Cutting the cation of phthalimide into fragments: lower bounds in the Hubbard model

The neutral parent is C₈H₅NO₂, with the SMILES O=C1NC(=O)c2ccccc21. Its 11 heavy atoms, numbered in that order, have one π orbital each, and the 12 bonds are 1–2–3–4–5, 6–7–8–9–10–11, 2–11, 4–6 and 6–11. The Hamiltonian is H = −t Σ hᵢⱼ + Σ εᵢnᵢ + U Σ nᵢ↑nᵢ↓, where hᵢⱼ = Σσ (c†ᵢσ cⱼσ + h.c.) hops along a bond. Here t = 1 and U = 12, so energies are in units of t. The site energy εᵢ is −1 on oxygens 1 and 5, −7.5 on nitrogen 3, and 0 elsewhere.

We bound E₀, the lowest energy of this finite lattice model with 11 π electrons, using interacting pieces of at most six atoms.

Bounds are rounded outwards (lower ones down, upper ones up). Gaps and percentages come from the printed numbers.

From above, the best determinant found gives −11.516 and a Lanczos vector of spin 1/2 over 213,444 determinants gives E₀ ≤ −12.309, with a hopping energy of −5.44. For a lower bound, put xᵢ = nᵢ − 1 and qᵢ = xᵢ²/2. Since Σxᵢ = 0, the on-site terms equal 12Σqᵢ − x₁ − 7.5x₃ − x₅ − 9.5, and any multiple μΣxᵢ can be subtracted. If H is cut into pieces, E₀ is at least the sum of their lowest eigenvalues, each taken over all electron numbers N and spins S (Anderson's bound).

Start with the bonds. Each term is shared equally among those of the 12 pieces that contain it. Here μ = −4.8, which leaves a constant of −9.5. Like pieces share a row.

piece | how many | N, S | energy ≥
−h₁₂ + 12q₁ + 4q₂ + 3.8x₁ + 1.6x₂ | 2 | 2, 0 | −0.50410
−h₂₃ + 4q₂ + 6q₃ + 1.6x₂ − 1.35x₃ | 2 | 2, 0 | −0.90316
−h₂,₁₁ + 4(q₂ + q₁₁) + 1.6(x₂ + x₁₁) | 3 | 2, 0 | −0.82843
−h₆₇ + 4q₆ + 6q₇ + 1.6x₆ + 2.4x₇ | 2 | 2, 0 | −0.71403
−h₇₈ + 6(q₇ + q₈) + 2.4(x₇ + x₈) | 3 | 2, 0 | −0.60556

So E₀ ≥ −9.5 − 2×0.50410 − 2×0.90316 − 3×0.82843 − 2×0.71403 − 3×0.60556 = −18.04455. The pieces' ground states disagree: ⟨q₂⟩ is 0.032 in {1, 2} but 0.102 in {2, 3} (the symmetry-averaged trial state has 0.040). Moving a little of a term to the piece where it contributes the higher energy raises the sum.

The next table tunes the shares, then adds a free-electron piece that spans the whole graph (its minimum is −Σ|one-electron levels|), and then lets overlapping pieces trade terms Sᵢ·Sⱼ, xᵢxⱼ and longer hops that cancel in the sum. Each entry has its own tuned μ. A piece that lies inside a larger one is dropped. A linking piece is a bond that those rings miss, with its neighbours if that makes at most six.

pieces | how many | atoms in each | equal | tuned | free piece | trades | gap/hopping energy | seconds
bonds | 12 | 2 | −18.045 | −17.375 | −17.331 | −17.331 | 92% | 1.5
stars (an atom and its neighbours) | 9 | 3–4 | −14.029 | −12.972 | −12.972 | −12.953 | 12% | 2.6
connected triples | 17 | 3 | −14.725 | −13.768 | −13.768 | −13.740 | 26% | 4.8
pentagons and hexagons with linking pieces | 4 | 4–6 | −13.075 | −12.863 | −12.863 | −12.786 | 8.8% | 7.3
connected sets of four | 27 | 4 | −14.560 | −12.871 | −12.871 | −12.761 | 8.3% | 23
bonds with all their neighbours | 10 | 4–6 | −13.823 | −12.710 | −12.710 | −12.594 | 5.2% | 28

For the bonds with all their neighbours, the three steps remove 74%, 0% and 8% of the equal shares' gap.

Here is a whole certificate on the bonds with all their neighbours, with the shares from the column “tuned” rounded. Here μ = −1.39, which leaves a constant of −9.5. Copies are images under the symmetry (1↔5, 2↔4, 6↔11, 7↔10, 8↔9). A piece's slack is its mean in the symmetry-averaged trial state less its bound.

piece | copies | N, S | energy ≥ | slack
−0.28h₁₂ − 0.32h₂₃ − 0.14h₂,₁₁ − 0.12h₃₄ + 3.4q₁ + 3.27q₂ + 3.46q₃ + 0.44q₄ + 0.13q₁₁ − 0.06x₁ + 0.21x₂ − 1.675x₃ − 0.14x₄ − 0.04x₁₁ | 2 | 5, 1/2 | −0.263 | 0.031
−0.72h₁₂ − 0.56h₂₃ − 0.62h₂,₁₁ − 0.23h₆,₁₁ − 0.24h₁₀,₁₁ + 8.6q₁ + 7.99q₂ + 2.54q₃ + 0.2q₆ + 0.54q₁₀ + 5.53q₁₁ + 0.45x₁ + 1.19x₂ − 1.38x₃ + 0.06x₁₀ + 0.53x₁₁ | 2 | 6, 0 | −0.636 | 0.081
−0.05(h₂,₁₁ + h₄₆) − 0.06(h₆₇ + h₁₀,₁₁) − 0.12h₆,₁₁ + 0.06(q₂ + q₄) + 1.29(q₆ + q₁₁) + 0.15(q₇ + q₁₀) + 0.03(x₂ + x₄) + 0.16(x₆ + x₁₁) + 0.05(x₇ + x₁₀) | 1 | 4, 0 | −0.081 | 0.017
−0.19h₂,₁₁ − 0.21h₆,₁₁ − 0.24h₉,₁₀ − 0.46h₁₀,₁₁ + 0.24q₂ + 0.33q₆ + 0.3q₉ + 5.59q₁₀ + 4.39q₁₁ + 0.1x₂ + 0.12x₆ + 0.15x₉ + 0.58x₁₀ + 0.53x₁₁ | 2 | 5, 1/2 | −0.274 | 0.043
−0.24h₆₇ − 0.47h₇₈ − 0.23h₈₉ + 0.13q₆ + 5.39q₇ + 5.2q₈ + 0.24q₉ + 0.09x₆ + 0.52x₇ + 0.51x₈ + 0.12x₉ | 2 | 3, 1/2 | −0.251 | 0.029
−0.29(h₇₈ + h₉,₁₀) − 0.54h₈₉ + 0.33(q₇ + q₁₀) + 6.26(q₈ + q₉) + 0.18(x₇ + x₁₀) + 0.61(x₈ + x₉) | 1 | 4, 0 | −0.293 | 0.028

So E₀ ≥ −9.5 − 2×0.263 − 2×0.636 − 0.081 − 2×0.274 − 2×0.251 − 0.293 = −12.722. The slacks of all copies add up to 0.413, which is this certificate's gap, and 39% of that lies in the piece on {1, 2, 3, 6, 10, 11} and its image. The best entry in the table of all the cuts gives −12.594 ≤ E₀ ≤ −12.309.